Certifying the spin gap of a nine-site piece of the triangular lattice in the Hubbard model

The sites, with one orbital each, lie on a triangular grid:

 1   2       3
   4   5   6   7
     8   9

The 14 nearest-neighbour bonds are 1–2, 4–5–6–7, 8–9, 1–4, 2–4, 2–5, 3–6, 3–7, 4–8, 5–8, 5–9 and 6–9. The Hamiltonian is H = −t Σ hᵢⱼ + U Σ nᵢ↑nᵢ↓, where hᵢⱼ = Σσ (c†ᵢσ cⱼσ + h.c.) hops along a bond. Here t = 1 and U = 2, so energies are in units of t.

For nine electrons in this finite lattice model, E(S) is the lowest energy with total spin S. Which spin lies lowest, and by how much?

Bounds are rounded outwards (lower ones down, upper ones up). Gaps and percentages come from the rounded numbers.

The one-electron levels are −3.464, −2.122, −1.188, 0.183, 0.567, 1, 1.234, 1.791 and 2, so nine free electrons leave an open shell, with one in the orbital at 0.567. Site by site, the frontier orbital is (0.69, −0.29, −0.05, −0.10, −0.43, 0.07, −0.05, 0.08, 0.48) at 0.567. The odd ring on sites 5, 8 and 9 puts the graph outside Lieb's theorem. The table has the first four of the five possible spins.

S | multiplets | free electrons | E(S) ≤ (numerical eigenvector)
1/2 | 8,820 | −12.62 | −8.738
3/2 | 5,760 | −11.80 | −8.197
5/2 | 1,215 | −9.38 | −6.606
7/2 | 80 | −5.46 | −3.915

The trial states suggest Δ = E(3/2) − E(1/2) ≈ 0.541, but a positive lower bound on Δ needs a lower bound on E(3/2) above −8.738. We minimize ⟨H⟩ over moments for which ⟨A†B⟩ is a positive semidefinite matrix, and verify the dual solution in interval arithmetic. The sector enters as ⟨A†Z⟩ = 0 for Z = Σnᵢ − 9 and the total Sᶻ − S and S⁺, which annihilate a multiplet's top state. Moments are averaged over the symmetry (3↔7). Rung 0 draws A and B from 1, cᵢσ, nᵢ, nᵢ↑nᵢ↓, cᵢ↑cᵢ↓ and the spins Sᵢ, and each later rung adds a family, all together with adjoints, spin-rotated images and i ↔ j.

rung | added | moments | seconds | E(1/2) ≥ | E(3/2) ≥ | Δ ≥ | Δ ≤
0 | – | 398 and 398 | 0.1 | −12.337 | −11.602 | −2.864 | 4.140
1 | nᵢ↓cᵢ↑ on the 9 sites | 570 and 570 | 0.2 | −9.439 | −8.658 | 0.080 | 1.242
2 | Sᶻᵢcⱼ↑ + S⁻ᵢcⱼ↓ on the 14 bonds | 1733 and 1733 | 4.1 | −8.934 | −8.389 | 0.349 | 0.737
3 | Sᶻᵢcₖ↑ + S⁻ᵢcₖ↓ on the 12 pairs i, k two bonds apart | 3413 and 3413 | 28 | −8.851 | −8.335 | 0.403 | 0.654

Rung 1 is the first to prove Δ > 0, and the last bracket is 46% as wide as the expected gap. For the other spins, rung 1 without the condition on S⁺ gives E(S) ≥ −6.911 for all S ≥ 5/2. So the ground state is a doublet, and these bounds put every other spin at least 0.403 higher. The differences of each rung's two lower bounds, 0.781, 0.545 and 0.516 from rung 1 on, are only estimates. At rung 2, a rotation-invariant mixture with only ⟨S²⟩ ≥ 15/4 has 840 moments and gives E(3/2) ≥ −8.967, a loss of 0.578. Keeping Sᶻ = 3/2 but dropping the condition on S⁺ gives −8.390, a loss of 0.001.

Some uncertified moments at rung 3, beside the symmetry-averaged trial states', are:

moment | S = 1/2, optimum | S = 1/2, trial | S = 3/2, optimum | S = 3/2, trial
⟨Sᶻ₁⟩ | 0.238 | 0.284 | 0.270 | 0.280
⟨Sᶻ₂⟩ | 0.017 | 0.004 | 0.119 | 0.080
⟨Sᶻ₃⟩ | 0.016 | −0.002 | 0.277 | 0.324
⟨Sᶻ₄⟩ | 0.003 | −0.002 | 0.089 | 0.070
⟨Sᶻ₅⟩ | 0.096 | 0.104 | 0.126 | 0.126
⟨Sᶻ₆⟩ | −0.009 | −0.015 | 0.015 | −0.020
⟨Sᶻ₈⟩ | 0.005 | −0.004 | 0.169 | 0.165
⟨Sᶻ₉⟩ | 0.118 | 0.134 | 0.158 | 0.152
⟨h₁₂⟩ | 0.978 | 0.959 | 0.875 | 0.897
⟨h₁₄⟩ | 0.768 | 0.747 | 0.818 | 0.787
⟨h₂₄⟩ | 0.659 | 0.654 | 0.876 | 1.011
⟨h₂₅⟩ | 0.942 | 0.989 | 0.808 | 0.821
⟨h₃₆⟩ | 0.730 | 0.711 | 0.950 | 1.017
⟨h₃₇⟩ | 1.525 | 1.603 | 0.561 | 0.361
⟨h₄₅⟩ | 0.537 | 0.526 | 0.654 | 0.655
⟨h₄₈⟩ | 1.223 | 1.276 | 0.857 | 0.885
electrons per orbital at 0.183 | 1.801 | 1.890 | 1.069 | 1.017
electrons per orbital at 0.567 | 0.981 | 1.005 | 0.990 | 0.999
electrons per orbital at 1.000 | 0.135 | 0.075 | 0.844 | 1.000
electrons per orbital at 1.234 | 0.103 | 0.065 | 0.200 | 0.047
electrons per orbital at 1.791 | 0.059 | 0.050 | 0.050 | 0.036

For other values of U the first rungs give these lower bounds on Δ.

U | E(1/2) ≤ | E(3/2) ≤ | difference | rung 1 | rung 2
−8 | −37.710 | −31.993 | 5.717 | 4.461 | 4.710
−2 | −17.629 | −16.166 | 1.463 | 1.191 | 1.275
1 | −10.538 | −9.891 | 0.647 | 0.530 | 0.598
4 | −5.959 | −5.546 | 0.413 | −0.790 | −0.110
8 | −3.306 | −3.048 | 0.258 | −1.197 | −0.235
16 | −1.755 | −1.593 | 0.162 | −0.809 | −0.056